Closed-form bounds for 1-vinylnaphthalene in the Hubbard model

The molecule is C₁₂H₁₀, with the SMILES C=Cc1cccc2ccccc12. Its 12 carbons, numbered in that order, have one π orbital each, and the 13 bonds are 1–2–…–12, 3–12 and 7–12. The Hamiltonian is H = −t Σ hᵢⱼ + U Σ nᵢ↑nᵢ↓, where hᵢⱼ = Σσ (c†ᵢσ cⱼσ + h.c.) hops along a bond. Here t = 1 and U = 6, so energies are in units of t.

We bracket E₀, the lowest energy of this finite lattice model with 12 π electrons, from the bond graph and its spectrum. Working figures are rounded, while bounds come from interval arithmetic.

Bounds are rounded outwards (lower ones down, upper ones up), and working figures to the nearest. Gaps and percentages come from the printed bounds, and a percentage after “at least” is rounded down.

The graph is bipartite, with the six atoms 1, 3, 5, 7, 9 and 11 on one sublattice and six on the other, so by Lieb's theorem the ground state has spin 0. Its adjacency matrix A has no zero eigenvalues, and the eigenvalues are ±x, where y = x² solves y⁶ − 13y⁵ + 61y⁴ − 132y³ + 137y² − 63y + 9 = 0. So x = 2.36487, 1.73205, 1.46933, 1 (twice) and 0.49847. Dropping the repulsion gives E₀ ≥ −2Σx ≥ −16.130.

At half filling the repulsion equals 3Σ(nᵢ − 1)². Shared equally among each atom's bonds, it leaves 13 dimers, whose lowest states are singlets at w/2 − √(w²/4 + 4), with w the mean of 6/degree over the two ends.

degrees | bonds | w | energy ≥
1 and 2 | 1 | 9/2 | −0.7604
2 and 2 | 5 | 3 | −1.0000
2 and 3 | 5 | 5/2 | −1.1085
3 and 3 | 2 | 2 | −1.2361

These add up to −13.7751. Give each atom all of its repulsion and half of each hop. Its d neighbours act as one orbital with hopping √d/2, so that star's lowest energy is 1.5 − √(2.25 + d). With one of degree 1, eight of degree 2 and three of degree 3, E₀ ≥ −0.3028 − 8×0.5616 − 3×0.7913 = −7.1695.

Langer and Mattis's bound splits H − 18 by spin, into two copies of Tσ + 1.5Σsᵢ(nᵢσ − ½), where Tσ is one spin's hopping and sᵢ = 2nᵢ,−σ − 1 = ±1 is conserved. With s the diagonal matrix of those signs, each is at least −½tr√(A² + 2.25 − 1.5(As + sA)). Changing sign on one sublattice reverses only the last term, so by concavity it can be dropped:
E₀ ≥ 18 − tr√(A² + 2.25) ≈ 18 − 2(2.8005 + 2.2913 + 2.0997 + 2×1.8028 + 1.5807) = −6.7556, and the certified bound is E₀ ≥ −6.756.

For upper bounds, let the two spins fill the negative levels of −A with opposite staggered potentials ±Δ. At Δ = 2.7, with ω = √(x² + Δ²), each eigenvalue ±x contributes −x²/ω to the hopping energy and Δ/ω to the total staggered moment.

x | eigenvalues | ω | x²/ω | Δ/ω
2.36487 | 2 | 3.58924 | 1.55816 | 0.75225
1.73205 | 2 | 3.20780 | 0.93522 | 0.84170
1.46933 | 2 | 3.07391 | 0.70234 | 0.87836
1.00000 | 4 | 2.87924 | 0.34731 | 0.93775
0.49847 | 2 | 2.74563 | 0.09050 | 0.98338

The hopping energy is −7.96168, and the moment per atom is m = 0.888532. Each atom's double occupancy is (1 − mᵢ²)/4, and uneven moments only lower the total, so this spin-density wave's repulsion is at most 18(1 − m²) ≈ 3.78920, and E₀ ≤ −4.172. A self-consistent unrestricted determinant reaches −4.184, with |n↑ − n↓| = 0.94 (1), 0.89 (2, 4, 5, 6, 8, 9, 10, 11) and 0.84 (3, 7, 12) on the atoms in brackets.

A product of singlets puts the six-electron ground state on the hexagon {3, 4, 5, 6, 7, 12} (at most −2.6485) and the two-electron one on 1–2, 8–9 and 10–11 (3 − √13 = −0.6056 each). The other four bonds average to zero, so E₀ ≤ −4.465.

With the product of singlets, −6.756 ≤ E₀ ≤ −4.465, a gap of 51% of that state's binding energy from separate atoms. A Lanczos vector over 853,776 determinants reaches −5.444, so at least 42% of that gap is on the upper side. Redoing the closed-form constructions at other U, with Δ retuned (to 0, the free determinant, for U ≤ 2), gives:

U | E₀ ≥ | ≤ spin-density wave | ≤ product of singlets | gap to the best of these
0.5 | −14.718 | −14.629 | −12.571 | 0.61%
1 | −13.476 | −13.129 | −11.285 | 2.6%
2 | −11.429 | −10.129 | −9.117 | 13%
4 | −8.582 | −6.005 | −6.153 | 39%
8 | −5.516 | −3.179 | −3.464 | 59%
16 | −3.089 | −1.615 | −1.798 | 72%